Weighted clusters for the spin-1 Heisenberg model on a 1/6-depleted honeycomb lattice, J = (0.3, 1, 0.2, 0.4)

Spins 1 sit on an infinite honeycomb lattice with 1/6 of its sites removed. Its 2D cell has ten sites (A1 to A4, B1, B2, C1 to C4), and A3(1,0) is A3 shifted by (1,0) cells. Each cell's twelve bonds form four symmetry classes:
class 1, J₁ = 0.3: A1–B1, A2–B1, A3–B2, A4–B2 (making three-site paths)
class 2, J₂ = 1: C1–C2, C3–C4 (making dimers)
class 3, J₃ = 0.2: A1–A3(1,0), A2–A4(1,1) (making dimers)
class 4, J₄ = 0.4: A1–C1, A2–C3, A3–C2, A4–C4(0,−1) (making dimers)
H = Σ J Sᵢ·Sⱼ counts each bond once, with ħ = 1. Bound the ground-state energy per site, e.

Bounds are rounded outwards (lower ones down, upper ones up). Gaps and percentages come from the printed numbers.

Let c₁, c₂, c₃, c₄ be the means of ⟨S·S⟩ over each class. Then e = 0.12 c₁ + 0.2 c₂ + 0.04 c₃ + 0.16 c₄. Adding angular momenta shows c₂ ≥ −2 on a bond, c₁ + c₃ ≥ −3 on a two-arm star (A1, B1, A3(1,0)), 2c₁ ≥ −3 on a two-arm star (B1, A1, A2) and c₂ + c₄ ≥ −3 on a two-arm star (C1, A1, C2). Multiplying by 0.04, 0.04, 0.04 and 0.16 and summing gives e ≥ −0.8000.

Any state bounds e from above. These repeat a unit along the given cell vectors, perhaps with commuting or disjoint gates on top, so that interval arithmetic can evaluate them on the infinite lattice.
optimized unit | repeated by | e ≤
ten unentangled spins | (1,0) (0,1) | −0.52 + 10⁻⁶
ten spins with 12 commuting gates exp(−iθSᶻSᶻ), one a bond, in local axes | (1,0) (0,1) | −0.6665
two 10-site clusters | (2,0) (0,1) | −0.6935
two 10-site clusters joined by four 3-site gates | (1,1) (1,−1) | −0.7092

For Anderson's cluster bound, spread one cell's total couplings, 1.2 for c₁, 2 for c₂, 0.4 for c₃ and 1.6 for c₄, over the matching terms in a cluster, to make an operator W. Averaged over its symmetry copies, ⟨W⟩ = 10e in the ground state, so e ≥ λ/10 for its lowest eigenvalue λ. The weights can be tuned, and other terms added with weights that cancel over equivalent places, since neither changes that average. These are five of 35 clusters tried with tuned weights, each the best trade-off of bound and simplicity in its size range, except IV, picked as a weaker contrast:
I, C1 with its two neighbours and three further sites: C1, C2, A1, A3, B1, A3(1,0)
II, C1 with its two neighbours and four further sites: C1, C2, A1, A3, B1, A3(1,0), A2
III, a class-4 bond with its three neighbours and three further sites: A1, C1, B1, A3(1,0), C2, A2, A3, C3
IV, a class-2 bond with its two neighbours and four further sites: C1, C2, A1, A3, A1(−1,0), A3(1,0), B1, B2
V, a class-4 bond with its three neighbours and four further sites: A1, C1, B1, A3(1,0), C2, A2, B2(1,0), A3, C3

The table has certified lower bounds on e, with the number of free weights in brackets. The gap is from a row's best bound to the best trial state's energy, relative to that energy's magnitude, 0.7092.
cluster | sites | bonds by class | equal weights | tuned weights | added pair terms | added four-site terms | gap | seconds
I | 6 | 1+1+1+2 | −0.7477 | −0.7437 (1) | −0.7437 (4) | none free | 4.9% | 0.1
II | 7 | 2+1+1+2 | −0.7448 | −0.7342 (2) | −0.7342 (6) | none free | 3.5% | 0.3
III | 8 | 2+1+1+3 | −0.7553 | −0.7325 (3) | −0.7322 (12) | −0.7322 (18) | 3.2% | 2
IV | 8 | 2+1+2+2 | −0.7419 | none free | none free | none free | 4.6% | 0.2
V | 9 | 3+1+1+3 | −0.7652 | −0.7321 (4) | −0.7310 (16) | not run | 3.1% | 8
On V, tuned weights close 59% of the gap from −0.7652 and added pair terms 2.0%. The 7 sites of II beat the 8 of IV by 0.0077.

Number the sites of III from 1 to 8. Each row's terms share its weight evenly.
for | terms | equal weight | mean in a ground state of that W | tuned weight
c₁ | 1–3 | 0.6 | −1.359 | 0.86
c₁ | 3–6 | 0.6 | −1.337 | 0.34
c₂ | 2–5 | 2 | −1.803 | 2
c₃ | 1–4 | 0.4 | −1.373 | 0.4
c₄ | 1–2 | 8/15 | −0.804 | 1.03
c₄ | 5–7 | 8/15 | −0.950 | 0.51
c₄ | 6–8 | 8/15 | −1.582 | 0.06
Equal weights let c₄ be −1.582 on 6–8 but −0.804 on the equivalent 1–2. Tuning gives these two terms the weights 0.060 and 1.0, and both means become −1.092 in a mixture of the tuned W's lowest states. For total Sᶻ = 0, 1, 2, 3, 4, W's lowest levels are −7.3243, −7.3243, −7.3243, −7.0701, −6.5804, and no other sector goes below the least of them. With these rounded weights, interval Cholesky factorization proves W ≥ −7.3243, so e ≥ −0.7325.

The best lower bound is the table's entry for V with added pair terms, whose certificate isn't printed. So −0.7310 ≤ e ≤ −0.7092, which is 0.1892 to 0.2110 below the unentangled state's −0.52. Quantum Monte Carlo on 960 sites at temperature 1/20 gives an uncertified −0.7127 ± 0.0002, 84% of the way from the lower bound to the upper.
uncertified mean | optimum of cluster V | best trial state | difference × coefficient in e
c₁ | −1.4253 | −1.3464 | 0.0095
c₂ | −1.6982 | −1.6969 | 0.0003
c₃ | −1.0972 | −0.9437 | 0.0061
c₄ | −1.1026 | −1.0656 | 0.0059
The last column adds up to 0.0218, which is cluster V's gap.

Retuning cluster III, without added terms, at other values of J₁ gives these bounds, beside its uncertified means:
J₁ | e ≥ | c₁ | c₂ | c₃ | c₄
−0.3 | −0.6930 | 0.94 | −1.66 | −1.41 | −1.20
−0.1 | −0.6192 | 0.89 | −1.65 | −1.45 | −1.23
0.1 | −0.6227 | −1.27 | −1.66 | −1.29 | −1.18
0.5 | −0.8479 | −1.46 | −1.72 | −1.14 | −1.04
0.7 | −0.9650 | −1.47 | −1.73 | −1.12 | −1.01
1.1 | −1.2013 | −1.48 | −1.75 | −1.11 | −0.97
Used as a trial state at another J₁, the original ground state has energy e + (0.4 c₁)(J₁ − 0.3), which can't be below that row's bound. Since e ≤ −0.7092, J₁ = 1.1 gives c₁ ≥ (−1.2013 + 0.7092)/0.32 ≥ −1.538 and J₁ = 0.1 gives c₁ ≤ (−0.6227 + 0.7092)/(−0.08) ≤ −1.081.